Heat-bath dynamics of sequences of 4 letters with forbidden neighbours

Each site of an infinite chain holds one of a, b, c, d. There may be no string bd, cc, db or dd. A configuration's weight has a factor 2 for each b and 2 for each d. At rate 1 each site is redrawn given all the others. Bound the generator's gap Δ in equilibrium.

All bounds are rounded outwards (lower ones down, upper ones up). The percentage width comes from the printed bounds, as does the percentage after “at least”, which is rounded down.

Minus the generator is H = Σhᵢ, with projectors hᵢ = 1 − (conditional average over site i). In each context, with a dot for that site, the odds of a:b:c:d are
1:2:1:2 in a·a
1:2:1:0 in a·b b·a b·b
1:2:0:2 in a·c c·a c·c
1:0:1:0 in a·d b·d d·a d·b d·d
1:2:0:0 in b·c c·b
Elsewhere its value is forced.
The moves connect all fillings of 2 or more sites, so only constants are invariant.

Path coupling gives Δ ≥ κ if a one-site difference between two copies always heals faster, by κ, than it spreads. The same update rule extends to forbidden configurations, so the copies may pass through those. The difference heals at rate 1, and spreads at the total variation by which it shifts a neighbour's law. When the site beyond is a, b, c, d, that is:
difference | either side | worst total
a/b | 1/3, 0, 2/5, 0 | 4/5
a/c | 1/6, 1/4, 0, 1/2 | 1
a/d | 2/3, 1/2, 4/5, 0 | 8/5
b/c | 2/5, 1/4, 2/5, 1/2 | 1
b/d | 1/2, 1/2, 2/3, 0 | 4/3
c/d | 4/5, 2/3, 4/5, 1/2 | 8/5
So κ = 1 − 8/5 = −3/5, which fails.

On 2 free sites (in parentheses) between fixed ones, the slowest blocks of H are
a(12 fillings, from aa)a: characteristic polynomial x(x − 2)⁵(60x³ − 160x² + 130x − 31)(60x³ − 200x² + 210x − 69), eigenvalues 0, 0.427, 0.672, 0.912, 1.09, …
a(aa,ab,ad,ba,bb,ca,cb,cd,da)c (and 1 more with this spectrum): [[98,−24,−24,−20,0,−10,0,0,−20], [−12,81,−24,0,−30,0,−15,0,0], [−12,−24,66,0,0,0,0,−30,0], [−10,0,0,80,−40,−10,0,0,−20], [0,−15,0,−20,50,0,−15,0,0], [−10,0,0,−20,0,98,−24,−24,−20], [0,−15,0,0,−30,−12,81,−24,0], [0,0,−30,0,0,−12,−24,66,0], [−10,0,0,−20,0,−10,0,0,40]]/60, characteristic polynomial x(x − 1)(x − 2)³(45x⁴ − 180x³ + 250x² − 140x + 27), eigenvalues 0, 0.459, 0.610, 1, 1.39, …
c(aa,ab,ad,ba,bb,da)c: [[24,−6,−6,−6,0,−6], [−3,19,−6,0,−10,0], [−3,−6,9,0,0,0], [−3,0,0,19,−10,−6], [0,−5,0,−5,10,0], [−3,0,0,−6,0,9]]/15, characteristic polynomial x(x − 2)(15x² − 28x + 9)(15x² − 32x + 13), eigenvalues 0, (14 − √61)/15, (16 − √61)/15, (14 + √61)/15, (16 + √61)/15, …

A short certificate, checked exactly, is M = 0.5{h₁,h₂} + 0.5{h₂,h₃} + {h₁,h₃} + ΣᵢΣ_P aᵢ(P) Pᵢ ≥ 0, where h = ΣP, with one projector P for each context:
context | a₁, a₂, a₃ | 1 − Σa
a·a | 0.25, 0.3, 0.27 | 0.18
a·b | 0.2, 0.4, 0.22 | 0.18
a·c, b·a | 0.15, 0.45, 0.22 | 0.18
a·d | 0.1, 0.4, 0.32 | 0.18
b·b | 0.2, 0.42, 0.2 | 0.18
b·c | −0.05, 0.6, 0.27 | 0.18
b·d | −0.1, 0.6, 0.32 | 0.18
c·a | 0.21, 0.45, 0.16 | 0.18
c·b | 0.3, 0.6, −0.08 | 0.18
c·c | 0.15, 0.5, 0.17 | 0.18
d·a | 0.4, 0.4, 0.02 | 0.18
d·b | 0.2, 0.6, 0.02 | 0.18
d·d | −0.15, 1.05, −0.08 | 0.18
The anticommutators have total weight 1 at each distance up to 2, as in H², and farther terms commute and have products ≥ 0. So the translates of M add up to at most H² − 0.18H, and Δ ≥ 0.18.

The transfer matrix on a, b, c, d is [[1,2,1,2], [1,2,1,0], [1,2,0,2], [1,0,1,0]]. From x⁴ − 3x³ − 7x² + 6x + 4 = 0 its top eigenvalue is 4.261, with left vector (1, 1.601, 0.8099, 0.8496) and right (1, 0.8006, 0.8099, 0.4248). Unrounded, these give P(aa) = 0.07115, P(ab) = 0.11392, P(ac) = 0.05762, P(ad) = 0.06045, P(ba) = 0.11392, P(bb) = 0.18241, P(bc) = 0.09227, P(ca) = 0.05762, P(cb) = 0.09227, P(cd) = 0.04896, P(da) = 0.06045, P(dc) = 0.04896.

Upper bounds. A test function Σₓe^(ikx)uₓ gives Δ ≤ f/S, its Dirichlet form over its variance, per site. Below, [w] is 1 where the string w occurs and 0 elsewhere. For u = [c] − [d] at k = π, f sums probability × rate × |change|² over one direction of each move that contributes: a(c→a)a 0.01670 × 1/6 × 1; a(c→a)b 0.02674 × 1/4 × 1; a(c→a)d 0.01419 × 1/2 × 1; a(c→b)a 0.01670 × 1/3 × 1; a(c→b)b 0.02674 × 1/2 × 1; a(d→a)a 0.03340 × 1/6 × 1; a(d→a)c 0.02705 × 1/5 × 1; a(d→b)a 0.03340 × 1/3 × 1; a(d→b)c 0.02705 × 2/5 × 1; a(d→c)a 0.03340 × 1/6 × 4; b(c→a)a 0.02674 × 1/4 × 1; b(c→a)b 0.04281 × 1/4 × 1; b(c→a)d 0.02272 × 1/2 × 1; b(c→b)a 0.02674 × 1/2 × 1; b(c→b)b 0.04281 × 1/2 × 1; c(d→a) 0.04896 × 1/5 × 1; c(d→b) 0.04896 × 2/5 × 1; d(c→a) 0.04896 × 1/2 × 1. S is the Fourier sum of the covariances at all distances, and both come from unrounded values. The best few distinct bounds from each length of string, with k the best multiple of π/2 or π/3 for each u:
u | mean | covariance at distance 0, 1, … | k | S | f | Δ ≤
[c] | 0.199 | 0.159, −0.0395, 0.0152 | π | 0.2906 | 0.1291 | 0.445
[d] | 0.109 | 0.0974, −0.0120, 0.0121 | π | 0.1593 | 0.06787 | 0.427
[a] − [d] | 0.194 | 0.375, −0.0873, 0.0300 | π | 0.6525 | 0.2977 | 0.457
[c] − [d] | 0.0894 | 0.300, −0.106, 0.0479 | π | 0.6796 | 0.2081 | 0.307
[ad] | 0.0604 | 0.0568, −0.00365, 0.00301 | π | 0.07240 | 0.06297 | 0.870
[cd] | 0.0490 | 0.0466, −0.00240, 0.00300 | π | 0.0616 | 0.0539 | 0.875
Optimizing u on 2, 3, 4, 5 sites (8, 26, 81, 255 parameters, 0.4 s) gives Δ ≤ 0.248, 0.23629, 0.23613, 0.23611 at k = π.

Lower bounds. Let εₘ be the least nonzero level of m consecutive terms with the worst fixed boundary. Terms more than 1 apart commute, so their products are ≥ 0, and ‖h‖ ≤ 1. Squaring the block and adding its translates, as Knabe did, then gives Δ ≥ (mεₘ − 1)/(m − 1). Gosset and Mozgunov's weights j(m + 1 − j) on the terms give (35/32)(ε₅ − 1/7) at m = 5. More flexibly, a semidefinite program makes Σᵢⱼhᵢhⱼ/(m − |i − j|) − γΣhᵢ/m + Y⊗1 − 1⊗Y ≥ 0 on the block, where Y acts on the excited states of m − 1 terms, within each class of strings that they connect. Over all translates Y cancels and only distant products are missing, so H² ≥ γH and Δ ≥ γ.
m | largest matrix | εₘ ≥ | that boundary | Knabe | Gosset–Mozgunov | unknowns in Y | γ | seconds
2 | 12 | 0.4126 | c…c | none | none | 31 | fails (≈ −0.020) | 0.06
3 | 38 | 0.3429 | a…a | 0.0143 | 0.0595 | 422 | 0.215 | 0.4
4 | 119 | 0.3084 | a…a | 0.0778 | 0.129 | 4543 | 0.23529 | 24
5 | 374 | 0.2886 | a…a | 0.110 | 0.159 | – | not run | 0.5

What mattered at m = 3. Each version of that inequality is limited by a worst block state (uncertified), whose products at distance 0, 1, … add up to about the best γ, in units of its energy. With Y = 0 it has 24, 52, 24% of its energy on successive terms, whereas Y forces equal shares.
version | % of its energy in the leading contexts | products by distance | γ
Y = 0 | a·a: 36, a·b: 11, b·a: 11, b·b: 10, the rest: 32 | 1.0000, −0.9939, 0.0447 | 0.0507
no products beyond distance 1 | a·a: 28, b·b: 16, a·c: 11, c·a: 11, the rest: 34 | 1.0000, −0.9927 | 0.00728
full | a·a: 25.8, b·b: 15.8, a·c: 11.7, c·a: 11.7, the rest: 35.0 | 1.000, −0.814, 0.029 | 0.215

So 0.23529 ≤ Δ ≤ 0.23611, a width of 0.35% of the upper bound. The level ε₅ exceeds Δ by at least 22%.